Moments of a positive wave function for a sextic potential in three dimensions

(a) A particle in three dimensions has H = −∇² + V with V = 4r⁶ + 4r⁴ − r² (ħ²/2m = 1). E₀ is its lowest energy. Enclose E₀ by the method of Handy and Bessis, with no trial state.
(b) As in (a), with V = 4r⁶ + 8r⁴ − r².

Bounds are rounded outwards (lower ones down, upper ones up). Gaps and percentages come from the rounded numbers as printed.

(a) The ground state has no node, so work among radial states. Here ∇²ψ = ψ″ + 2ψ′/r, with weight r².

The lowest eigenfunction ψ is positive, so μₙ = (r²ⁿ e^(−r⁴/2 − r²/2), ψ) are moments of a positive measure; set μ₀ = 1. Moving H onto the test function gives Eμₙ = (H(r²ⁿ e^(−r⁴/2 − r²/2)), ψ), which fixes each next moment.

Eμ₀ = 3μ₀ + 8μ₁ gives μ₁ = (E − 3)/8. Now μ₁ ≥ 0, that is E ≥ 3.

Eμ₁ = −6μ₀ + 7μ₁ + 16μ₂ gives μ₂ = (E² − 10E + 69)/128. By Cauchy–Schwarz, μ₀μ₂ − μ₁² ≥ 0, that is −E² + 2E + 51 ≥ 0. Its real zeros are near −6.21 and 8.211. It is negative for E ≥ 8.3, so E₀ < 8.3.

Eμ₂ = −20μ₁ + 11μ₂ + 24μ₃ gives μ₃ = (E³ − 21E² + 499E − 1719)/3072. By Cauchy–Schwarz, μ₁μ₃ − μ₂² ≥ 0, that is −E⁴ + 12E³ + 410E² − 2292E − 3969 ≥ 0. Its real zeros are near −17.7, −1.40, 6.5098 and 24.6. It is negative on [3, 6.5], so E₀ > 6.5.

Eμ₃ = −42μ₂ + 15μ₃ + 32μ₄ gives μ₄ = (E⁴ − 36E³ + 1822E² − 19284E + 95337)/98304. By Cauchy–Schwarz, μ₂μ₄ − μ₃² ≥ 0, that is −E⁶ + 30E⁵ + 997E⁴ − 22380E³ − 43111E² + 10350E + 7914915 ≥ 0. Its real zeros are near −29.2, 7.4223, 19.6 and 40.4. It is negative on [7.43, 8.3], so E₀ < 7.43.

So 6.50 ≤ E₀ ≤ 7.43, a gap of 13% of the zero-point energy (7.09). Numerically (uncertified) E₀ ≈ 7.030. On the same scale the lower bounds 3.00 and 6.50 miss it by 57% and 7.5%, and the upper bounds 8.30 and 7.43 by 18% and 5.6%.

(b) The lowest eigenfunction ψ is positive, so μₙ = (r²ⁿ e^(−r⁴/2 − r²), ψ) are moments of a positive measure; set μ₀ = 1. Moving H onto the test function gives Eμₙ = (H(r²ⁿ e^(−r⁴/2 − r²)), ψ), which fixes each next moment.

Eμ₀ = 6μ₀ + 5μ₁ gives μ₁ = (E − 6)/5. Now μ₁ ≥ 0, that is E ≥ 6.

Eμ₁ = −6μ₀ + 14μ₁ + 13μ₂ gives μ₂ = (E² − 20E + 114)/65. By Cauchy–Schwarz, μ₀μ₂ − μ₁² ≥ 0, that is −4E² + 28E + 51 ≥ 0. Its real zeros are near −1.50 and 8.5000. It is negative for E ≥ 8.51, so E₀ < 8.51.

Eμ₂ = −20μ₁ + 22μ₂ + 21μ₃ gives μ₃ = (E³ − 42E² + 814E − 4068)/1365. By Cauchy–Schwarz, μ₁μ₃ − μ₂² ≥ 0, that is −4E⁴ + 108E³ + 335E² − 10308E + 22194 ≥ 0. Its real zeros are near −10.3, 2.51, 7.9892 and 26.8. It is negative on [6, 7.98], so E₀ > 7.98.

So 7.98 ≤ E₀ ≤ 8.51, a gap of 6.5% of the zero-point energy (8.14). Numerically (uncertified) E₀ ≈ 8.112. On the same scale the lower bounds 6.00 and 7.98 miss it by 26% and 1.6%, and the upper by 4.9%.